Bound states of a waveguide junction with four leads

· ↑ · ·
← A · ·
· B C →
· · ↓ ·

The lettered columns are 5 and 3 wide, and the rows, from the top, 5 and 3 high. Each arrow continues its row or column to infinity. With hard walls, bound the eigenvalues λₙ of −∇² below the continuum.

Bounds are rounded outwards (lower ones down, upper ones up). Gaps and binding energies come from the printed numbers.

The leads are 3 and 5 wide, so the continuum's edge is π²/25 = 0.3947842. Cutting off the leads and separating these pieces, with Neumann conditions on all sides that aren't entirely wall, can only lower any level that lies below the edge:

piece | size | hard on | levels/π²
A | 5×5 | right | (1/10)² + 0 = 1/100; too high: (1/10)² + (1/5)² = 1/20
B | 5×3 | left, bottom | (1/10)² + (1/6)² = 17/450; too high: (3/10)² + (1/6)² = 53/450
C | 3×3 | top | 0 + (1/6)² = 1/36; too high: (1/3)² + (1/6)² = 5/36

With three values below 1/25, at most three levels lie there. Hard walls around AB give 89/1600, too high to show binding.

Cut each lead off. A hard wall at the cut raises the levels. A Robin wall with the coefficient κ = √(t − ε), where t is that lead's threshold, can only lower any level that lies below the energy ε. With ε at the edge, finite elements (Lehmann–Goerisch from below, Ritz from above) bracket the count:

lead kept, in widths | Robin levels ≥ | hard levels ≤ | count | time
0 | 0.1628, 0.5720 | 0.5260 | 0 to 1 | 0.7 s
1/2 | 0.3017, 0.5136 | 0.3577, 0.6761 | 1 | 0.4 s
3/2 | 0.3205, 0.4225 | 0.3239, 0.5034 | 1 | 0.7 s

Putting ε at the level gives the lower bound below, and trial tails that decay at the rate κ give the upper one. Binding is the edge minus the upper bound.

n | widest lead's κ | lower | upper | binding/edge | gap/binding
1 | 0.2695 | 0.322128 | 0.322134 | 18.4% | 0.0083%

So exactly one level lies below the edge. The maps give the trial probabilities in percent (uncertified).

n = 1, with 32% in the leads:
62  ·
 6 <1